Exactly solvable pieces for the SU(4) Heisenberg model on a modulated body-centred cubic lattice, J = (1/2, 1, 3/4, 1)

SU(4) spins, each with four colours, sit on an infinite body-centred cubic lattice with a periodic pattern of couplings. Its 3D cell has four sites (A1 to A4), and A1(1,0,0) is A1 shifted by (1,0,0) cells. Each cell's 16 bonds form four symmetry classes:
class 1, J₁ = 1/2: A1–A1(1,0,0), A2–A2(1,0,0), A3–A3(0,1,0), A4–A4(0,1,0) (making chains)
class 2, J₂ = 1: A1–A4, A1–A4(1,1,0), A2–A3, A2–A3(1,1,0) (making chains)
class 3, J₃ = 3/4: A1–A2, A1–A2(1,1,0), A3–A4(0,0,1), A3–A4(−1,−1,1) (making chains)
class 4, J₄ = 1: A1–A1(0,1,0), A2–A2(0,1,0), A3–A3(1,0,0), A4–A4(1,0,0) (making chains)
H = Σ J Pᵢⱼ counts each bond once, and Pᵢⱼ swaps two sites' colours. Bound the ground-state energy per site, e.

Decimal bounds are rounded outwards (lower ones down, upper ones up). Gaps and percentages come from the printed numbers.

Let pₖ be the mean of ⟨P⟩ over class k. The classes have 1, 1, 1 and 1 bonds per site, so e = (1/2)p₁ + p₂ + (3/4)p₃ + p₄. An operator inequality on a small piece, averaged over its symmetry copies, constrains p₁, p₂, p₃ and p₄ in any state. Minimizing e under such constraints gives a lower bound. A piece's sites are numbered as listed. The sum C of all swaps within a set equals Σ (column − row) over the boxes of its Young diagram, which has at most four rows, and subsets' diagrams combine by the Littlewood–Richardson rule. Diagrams are given by row lengths, in the order of the C terms.

Single bonds allow −1 ≤ p₁, p₂, p₃, p₄ ≤ 1, so e ≥ −13/4, with the optimum p = (−1, −1, −1, −1).

Stars.
(a) On the six-arm star {A1, A2, A4, A1(0,1,0), A1(0,−1,0), A2(1,1,0), A4(1,1,0)}, P₁₂+P₁₃+P₁₄+P₁₅+P₁₆+P₁₇ = C(1…7) − C(2…7) has minimum −3, at [2³,1] [2³] (C = −6, −3), [3,2,1,1] [3,2,1] (C = −3, 0) and [4,1³] [4,1,1] (C = 0, 3), and next −2. Its bonds 1–3, 1–7 (class 2), 1–2, 1–6 (class 3) and 1–4, 1–5 (class 4) give 2p₂ + 2p₃ + 2p₄ ≥ −3, which the last optimum's −6 violates.
(b) The six-arm star {A1, A4, A1(1,0,0), A1(−1,0,0), A1(0,1,0), A1(0,−1,0), A4(1,1,0)} has the levels of (a). Its bonds 1–3, 1–4 (class 1), 1–2, 1–7 (class 2) and 1–5, 1–6 (class 4) give 2p₁ + 2p₂ + 2p₄ ≥ −3, which the last optimum's −6 violates.
(c) On the eight-arm star {A1, A2, A4, A1(1,0,0), A1(−1,0,0), A1(0,1,0), A1(0,−1,0), A2(1,1,0), A4(1,1,0)}, P₁₂+P₁₃+P₁₄+P₁₅+P₁₆+P₁₇+P₁₈+P₁₉ = C(1…9) − C(2…9) has minimum −3, at [3,3,2,1] [3,3,2] (C = −3, 0), [4,2,2,1] [4,2,2] (C = −1, 2), [4,3,1,1] [4,3,1] (C = 1, 4) and others, and next −2. Its bonds 1–4, 1–5 (class 1), 1–3, 1–9 (class 2), 1–2, 1–8 (class 3) and 1–6, 1–7 (class 4) give 2p₁ + 2p₂ + 2p₃ + 2p₄ ≥ −3, which the last optimum's −8 violates.
By (a), (b) and (c), e = (1/4)(2p₂ + 2p₃ + 2p₄) + (1/8)(2p₁ + 2p₂ + 2p₄) + (1/8)(2p₁ + 2p₂ + 2p₃ + 2p₄) ≥ −3/4 − 3/8 − 3/8 = −3/2, now at p = (0, −1/2, 0, −1).

Complete multipartite pieces.
(d) On the complete bipartite graph of 2 + 3 sites {A1, A2(1,0,0), A2, A1(0,−1,0), A2(1,1,0)}, P₁₃+P₁₄+P₁₅+P₂₃+P₂₄+P₂₅ = C(1…5) − C(3…5) − C(1,2) has minimum −4, at [2,1³] [2,1] [1,1] (C = −5, 0, −1), and next −3, for example at [2,1³] [1³] [2] (C = −5, −3, 1). Its bonds 2–3 (class 1), 1–3, 1–5, 2–4 (class 3) and 1–4, 2–5 (class 4) give p₁ + 3p₃ + 2p₄ ≥ −4, which the last optimum's −2 satisfies.
They gain nothing, as p = (0, −1/2, 0, −1) still satisfies all 16 inequalities kept for these pieces. The others aren't listed here.

Trial states give upper bounds.
A group of n sites, antisymmetrized in n colours, has P = −1 inside. Between groups of n and m sites with s colours in common, ⟨P⟩ = s/(nm).
Colour {A1, A4(1,1,0)} with 1,2, {A2, A3} with 3,4, {A1(0,1,0), A4(0,1,0)} with 3,4 and {A2(0,1,0), A3(0,1,0)} with 1,2, and repeat by (1,1,0), (1,−1,0) and (0,0,1). Then p₁ = 0, p₂ = (4 × (−1) + 4 × 1/2)/8 = −1/4, p₃ = 0 and p₄ = 0, so e ≤ −1/4 = −0.25.
Colour {A1, A4, A1(0,−1,0), A4(1,0,0)} with 1,2,3,4 and {A2, A3, A2(0,−1,0), A3(0,−1,0)} with 1,2,3,4, and repeat by (1,1,0), (1,−1,0) and (0,0,1). Then p₁ = (−1 + 7 × 1/4)/8 = 3/32, p₂ = (4 × (−1) + 4 × 1/4)/8 = −3/8, p₃ = 1/4 and p₄ = (3 × (−1) + 5 × 1/4)/8 = −7/32, so e ≤ −23/64 < −0.3593.
Random colours have e = 13/16, and the second state gains 75/64 on that.

Each row keeps the pieces above it, except in the last column. Gaps run from the exact fractions above to the −23/64 of the second state, relative to that gain.
pieces added | inequalities kept for these pieces (the strongest for each left side) | e ≥ | gap | e ≥ from these and single bonds
single bonds | 8 | −3.2500 | 247% | −3.2500
stars | 39 | −1.5000 | 97% | −1.5000
complete multipartite pieces | 16 | −1.5000 | 97% | −2.2500
The last column also rests on:
  p₁ + 3p₂ + 2p₄ ≥ −4, from equal weights on the complete bipartite graph of 2 + 3 sites {A1, A4(1,0,0), A4, A1(1,0,0), A1(0,−1,0)}
  for complete multipartite pieces, e = (1/4)p₂ + (1/4)(p₁ + 3p₃ + 2p₄) + (1/4)(p₁ + 3p₂ + 2p₄) ≥ −1/4 − 1 − 1 = −9/4
Of the inequalities kept in all rows together, 50 aren't printed above, as no bound in the table needs them.

So −1.5000 ≤ e ≤ −0.3593. The second state leaves slack 37/16 in (a), 2 in (b) and 5/2 in (c). Multiplied by 1/4, 1/8 and 1/8, that is 51%, 22% and 27% of the gap of 73/64.

With unweighted pieces alone, the bound depends on the number of colours as follows:
colours | inequalities that decide | e ≥
2 | 2p₂ + 2p₃ + 2p₄ ≥ −1 (six-arm star); 2p₁ + 2p₂ + 2p₄ ≥ −1 (six-arm star); 2p₁ + 2p₂ + 2p₃ + 2p₄ ≥ −1 (eight-arm star) | −1/2
3 | 2p₂ + 2p₃ + 2p₄ ≥ −2 (six-arm star); 2p₁ + 2p₂ + 2p₄ ≥ −2 (six-arm star); 2p₁ + 2p₂ + 2p₃ + 2p₄ ≥ −2 (eight-arm star) | −1
4 | 2p₂ + 2p₃ + 2p₄ ≥ −3 (six-arm star); 2p₁ + 2p₂ + 2p₄ ≥ −3 (six-arm star); 2p₁ + 2p₂ + 2p₃ + 2p₄ ≥ −3 (eight-arm star) | −3/2
5 | 2p₂ + 2p₃ + 2p₄ ≥ −4 (six-arm star); 2p₁ + 2p₂ + 2p₄ ≥ −4 (six-arm star); 2p₁ + 2p₂ + 2p₃ + 2p₄ ≥ −4 (eight-arm star) | −2
6 | p₂ ≥ −1 (bond); p₄ ≥ −1 (bond); 2p₂ + 2p₃ + 2p₄ ≥ −5 (six-arm star); 2p₁ + 2p₂ + 2p₃ + 2p₄ ≥ −5 (eight-arm star) | −19/8
8 | p₂ ≥ −1 (bond); p₃ ≥ −1 (bond); p₄ ≥ −1 (bond); 2p₁ + 2p₂ + 2p₃ + 2p₄ ≥ −7 (eight-arm star) | −3